Barta's rule for the t–J model on a graph of five sites and seven bonds

The bonds ⟨ij⟩ are 1–2, 1–3, 1–4, 2–3, 2–4, 3–4, 4–5. N electrons, at most one to a site, hop with amplitude −t and interact by Σ J(Sᵢ·Sⱼ − nᵢnⱼ/4). Does Barta's rule, that E₀ ≥ min Hψ/ψ for positive ψ, apply to the lowest level E₀ of the sector named? Enclose that level.
  (a) N = 4; t = 1; J = 2; Sᶻ = 0; even under the site swap (1 2) and even under ↑ ↔ ↓
  (b) N = 4; t = 3; J = 1; Sᶻ = 0; even under the site swap (1 2) and even under ↑ ↔ ↓
  (c) N = 4; t = 1 on 4–5 and 3 elsewhere; J = 4 on 4–5, 2 on 1–2, 1–3, 2–3 and 1 elsewhere; Sᶻ = 0; even under the site swap (1 2) and even under ↑ ↔ ↓

Bounds are rounded outwards (lower ones down, upper ones up).

(a) Label an empty site 0, and order the creation operators by site, ↑ before ↓. A symmetry relabels them, and reordering gives a sign. The amplitudes (with their weights) are ψ₁ on ↑↓↑↓0 (4), ψ₂ on ↑↓↑0↓ (4), ψ₃ on ↑↓0↑↓ (4), ψ₄ on ↑0↑↓↓ (4), ψ₅ on ↑0↓↑↓ (4), ψ₆ on ↑0↓↓↑ (4). Configurations unrelated to these vanish in this sector. The weight w counts the configurations that share an amplitude, up to a sign. H is symmetric for the squared norm Σ wψ², and ⟨H⟩ = Σ wψ(Hψ)/Σ wψ². Now
  (Hψ)₁ = −6ψ₁ − ψ₂
  (Hψ)₂ = −ψ₁ − 3ψ₂ − ψ₃ + ψ₄ − ψ₆
  (Hψ)₃ = −ψ₂ − 5ψ₃ − ψ₅ + ψ₆
  (Hψ)₄ = ψ₂ − 3ψ₄ + ψ₅ + ψ₆
  (Hψ)₅ = −ψ₃ + ψ₄ − 4ψ₅ + 2ψ₆
  (Hψ)₆ = −ψ₂ + ψ₃ + ψ₄ + 2ψ₅ − 4ψ₆
The rule needs every off-diagonal element of H to be negative or zero. Around ψ₃ → ψ₂ → ψ₆ → ψ₃ the elements are −1, −1, 1. An odd number are positive, and changing the signs of amplitudes keeps the elements' product. So they cannot all be made negative, and the rule does not apply.

For an upper bound, ψ = (0, 0, 1, 0, 1, −1) has Hψ = (0, 0, −7, 0, −7, 7) and ⟨H⟩ = (−28 − 28 − 28)/(4 + 4 + 4) = −7. Yet (3, 1, 1, 2, 1, 1) goes to (−19, −6, −6, −3, −1, 0), from which the rule would give the false E₀ ≥ −19/3.

Making every off-diagonal element negative can only lower E₀, as replacing ψ by |ψ| shows, and then the rule holds. That matrix maps (4, 6, 8, 5, 8, 9) to (−30, −44, −63, −38, −63, −71), so E₀ ≥ −71/9 ≥ −7.8889. Completing squares keeps the signs:
  ⟨ψ|H + 7|ψ⟩ = 4(ψ₁ − ψ₂)² + 2(−ψ₂ + 2ψ₃ − ψ₅ + ψ₆)² + (ψ₂ + 4ψ₄ + ψ₅ + ψ₆)² + (3ψ₂ − ψ₅ − ψ₆)² + 8(ψ₅ + ψ₆)² ≥ 0,
so E₀ ≥ −7. The bounds meet, so E₀ = −7.

(b) Now
  (Hψ)₁ = −3ψ₁ − 3ψ₂
  (Hψ)₂ = −3ψ₁ − (3/2)ψ₂ − 3ψ₃ + 3ψ₄ − 3ψ₆
  (Hψ)₃ = −3ψ₂ − (5/2)ψ₃ − 3ψ₅ + 3ψ₆
  (Hψ)₄ = 3ψ₂ − 4ψ₄ + (1/2)ψ₅ + (1/2)ψ₆
  (Hψ)₅ = −3ψ₃ + (1/2)ψ₄ − (9/2)ψ₅ + ψ₆
  (Hψ)₆ = −3ψ₂ + 3ψ₃ + (1/2)ψ₄ + ψ₅ − (9/2)ψ₆
Around ψ₃ → ψ₂ → ψ₆ → ψ₃ the elements are −3, −3, 3, so again the rule does not apply.

For an upper bound, ψ = (0, 0, 1, 0, 1, −1) has Hψ = (0, 0, −17/2, 0, −17/2, 17/2) and ⟨H⟩ = (−34 − 34 − 34)/(4 + 4 + 4) = −17/2 = −8.5. Yet (2, 1, 1, 3, 1, 1) goes to (−9, −9/2, −11/2, −8, −5, −2), from which the rule would give the false E₀ ≥ −11/2.

With its off-diagonal elements made negative, H maps (4, 10, 10, 6, 7, 11) to (−42, −108, −109, −63, −151/2, −239/2), so E₀ ≥ −109/10 = −10.9. Better,
  ⟨ψ|H + 17/2|ψ⟩ = (2/11)(11ψ₁ − 6ψ₂)² + 6(−ψ₂ + 2ψ₃ − ψ₅ + ψ₆)² + (2/5)(−3ψ₂ + ψ₄ + 5ψ₅ + 5ψ₆)² + (11/10)(3ψ₂ + 4ψ₄)² + (43/22)ψ₂² ≥ 0,
so E₀ ≥ −17/2. The bounds meet, so E₀ = −17/2 = −8.5.

(c) Now
  (Hψ)₁ = −(9/2)ψ₁ − ψ₂
  (Hψ)₂ = −ψ₁ − 3ψ₂ − 3ψ₃ + 3ψ₄ − 3ψ₆
  (Hψ)₃ = −3ψ₂ − (13/2)ψ₃ − 3ψ₅ + 3ψ₆
  (Hψ)₄ = 3ψ₂ − 4ψ₄ + (1/2)ψ₅ + (1/2)ψ₆
  (Hψ)₅ = −3ψ₃ + (1/2)ψ₄ − (13/2)ψ₅ + 3ψ₆
  (Hψ)₆ = −3ψ₂ + 3ψ₃ + (1/2)ψ₄ + 3ψ₅ − (13/2)ψ₆
Around ψ₃ → ψ₂ → ψ₆ → ψ₃ the elements are −3, −3, 3, so again the rule does not apply.

For an upper bound, ψ = (0, 0, 1, 0, 1, −1) has Hψ = (0, 0, −25/2, 0, −25/2, 25/2) and ⟨H⟩ = (−50 − 50 − 50)/(4 + 4 + 4) = −25/2 = −12.5. Yet (1, 1, 1, 3, 1, 2) goes to (−11/2, −4, −13/2, −15/2, −2, −17/2), from which the rule would give the false E₀ ≥ −13/2.

With its off-diagonal elements made negative, H maps (1, 4, 6, 2, 5, 6) to (−17/2, −55, −84, −51/2, −139/2, −85), so E₀ ≥ −85/6 ≥ −14.1667. Better,
  ⟨ψ|H + 25/2|ψ⟩ = (1/2)(8ψ₁ − ψ₂)² + 6(−ψ₂ + 2ψ₃ − ψ₅ + ψ₆)² + (2/9)(−3ψ₂ + ψ₄ + 9ψ₅ + 9ψ₆)² + (19/36)(3ψ₂ + 8ψ₄)² + (99/4)ψ₂² ≥ 0,
so E₀ ≥ −25/2. The bounds meet, so E₀ = −25/2 = −12.5.